Bounds from concavity in the t–J–V model on the chain at n = 1/2

Spin-½ electrons move on an infinite one-dimensional lattice, and the operators c are projected so that no site is doubly occupied. The bonds are j–(j+1). Each site has two bonds.

  H = Σ_bonds [−t T_ij + V n_i n_j + J(S_i·S_j − (1/4) n_i n_j)],

with T_ij = Σ_σ (c†_iσ c_jσ + h.c.), n_i = n_i↑ + n_i↓ and S_i the spin at i. Here t = 1, V = 2 and J = 0.3. There are n = 1/2 electrons per site, and e is the ground-state energy per site. What do energy bounds at other values of V prove about w = ⟨∂H/∂V⟩ per site, in any ground state at V = 2?

Bounds on e and w are rounded outwards (lower ones down, upper ones up). Gaps come from the printed numbers.

Here w = ⟨n_i n_j⟩, averaged over equivalent terms. The ground state at V = 2 is a trial state at any other V, so e(V) ≤ e(2) + (V − 2)w. A lower bound at a larger V therefore limits w from below, and one at a smaller V from above.

Lower bounds come from Anderson's argument. In a symmetry-averaged state equivalent terms have equal means, so one cell of H − μ Σ n_i has the same mean as any cluster operator h with the same total coefficient for each type of term. That mean is at least the lowest level of h over all particle numbers. The coefficients are optimized on the sites 0 1 2 3 4, and then on 0 1 2 3 4 5 6 7 8 9, there with T_ij and S_i·S_j allowed on further pairs, in 16 s a point. Upper bounds are from matrix-product states of bond dimension up to 56. The gap between the two is given relative to the energy that the upper bound gains over uncorrelated sites, filled at random.

At V = 2, with sites numbered from 1 as listed, the coefficients on five sites, at μ = 1.77, round to
  h = −0.33(T_12 + T_45)/2 − 0.67(T_23 + T_34)/2 + 0.23(S_1·S_2 + S_4·S_5)/2 + 0.07(S_2·S_3 + S_3·S_4)/2 + 0.735(n_1 n_2 + n_4 n_5)/2 + 1.19(n_2 n_3 + n_3 n_4)/2 − 0.31(n_1 + n_5)/2 − 0.88(n_2 + n_4)/2 − 0.58 n_3.
With 0, 1, 2, … electrons the lowest levels are about 0.00, −1.00, −1.342, −1.344, −1.04, −0.02. The proved minimum gives e ≥ −1.3442 + 1.77 × 0.5 = −0.4592. A separate certificate, not shown, has less rounded coefficients, and its own minimum over all particle numbers gives −0.4581.

At V = 4, the coefficients on five sites, at μ = 3.752, round to
  h = −0.364(T_12 + T_45)/2 − 0.636(T_23 + T_34)/2 + 0.293(S_1·S_2 + S_4·S_5)/2 + 0.007(S_2·S_3 + S_3·S_4)/2 + 1.25(n_1 n_2 + n_4 n_5)/2 + 2.675(n_2 n_3 + n_3 n_4)/2 − 0.542(n_1 + n_5)/2 − 1.875(n_2 + n_4)/2 − 1.335 n_3.
The levels are about 0.00, −1.64, −2.175, −2.176, −1.68, −0.05. The proved minimum gives e ≥ −2.1756 + 3.752 × 0.5 = −0.2996. A separate certificate with less rounded coefficients gives −0.2995.

The table's other lower bounds, including all those on 10 sites, come from separate certificates that are not shown. Unless stated otherwise, what follows uses the better lower bound in each row.
V | lower bound, 5 sites | lower bound, 10 sites | upper bound | uncorrelated sites | gap
0 | −0.7019 | −0.6799 | – | – | –
0.5 | −0.6324 | −0.6076 | – | – | –
1 | −0.5687 | −0.5413 | −0.5270 | 0.2313 | 1.9%
1.5 | −0.5107 | −0.4806 | – | – | –
2 | −0.4581 | −0.4256 | −0.4084 | 0.4813 | 1.9%
3 | −0.3690 | −0.3324 | – | – | –
4 | −0.2995 | −0.2617 | −0.2456 | 0.9813 | 1.3%
6 | −0.2066 | −0.1747 | – | – | –
8 | −0.1526 | −0.1292 | – | – | –

The chords from V = 2 are:
  to 0: w ≤ (−0.4084 + 0.6799)/2 ≤ 0.136
  to 0.5: w ≤ (−0.4084 + 0.6076)/1.5 ≤ 0.133
  to 1: w ≤ (−0.4084 + 0.5413) ≤ 0.133
  to 1.5: w ≤ (−0.4084 + 0.4806)/0.5 ≤ 0.145
  to 3: w ≥ (−0.3324 + 0.4084) ≥ 0.076
  to 4: w ≥ (−0.2617 + 0.4084)/2 ≥ 0.073
  to 6: w ≥ (−0.1747 + 0.4084)/4 ≥ 0.058
  to 8: w ≥ (−0.1292 + 0.4084)/6 ≥ 0.046
So 0.076 ≤ w ≤ 0.133, from V = 3 and 0.5. The trial state has 0.107 (uncertified). With five sites the range is 0.054 to 0.147. The short chord to 1.5 is not the best, and over so small a step the gap 0.0172 amounts to 0.034 in w.

At V = 1 the best chords go to 2 and 0: w ≥ (−0.4256 + 0.5270) ≥ 0.101 and w ≤ (−0.5270 + 0.6799) ≤ 0.153, against 0.130 in the trial state.
At V = 4 the best chords go to 6 and 3: w ≥ (−0.1747 + 0.2456)/2 ≥ 0.035 and w ≤ (−0.2456 + 0.3324) ≤ 0.087, against 0.055 in the trial state.
Thus w falls by at least 0.014 from V = 1 to 4. Concavity also fills in the table: e(2.5) is at least the average of −0.4256 and −0.3324, so at least −0.3790, and at most −0.4084 + 0.5 × (0.133) ≤ −0.3419.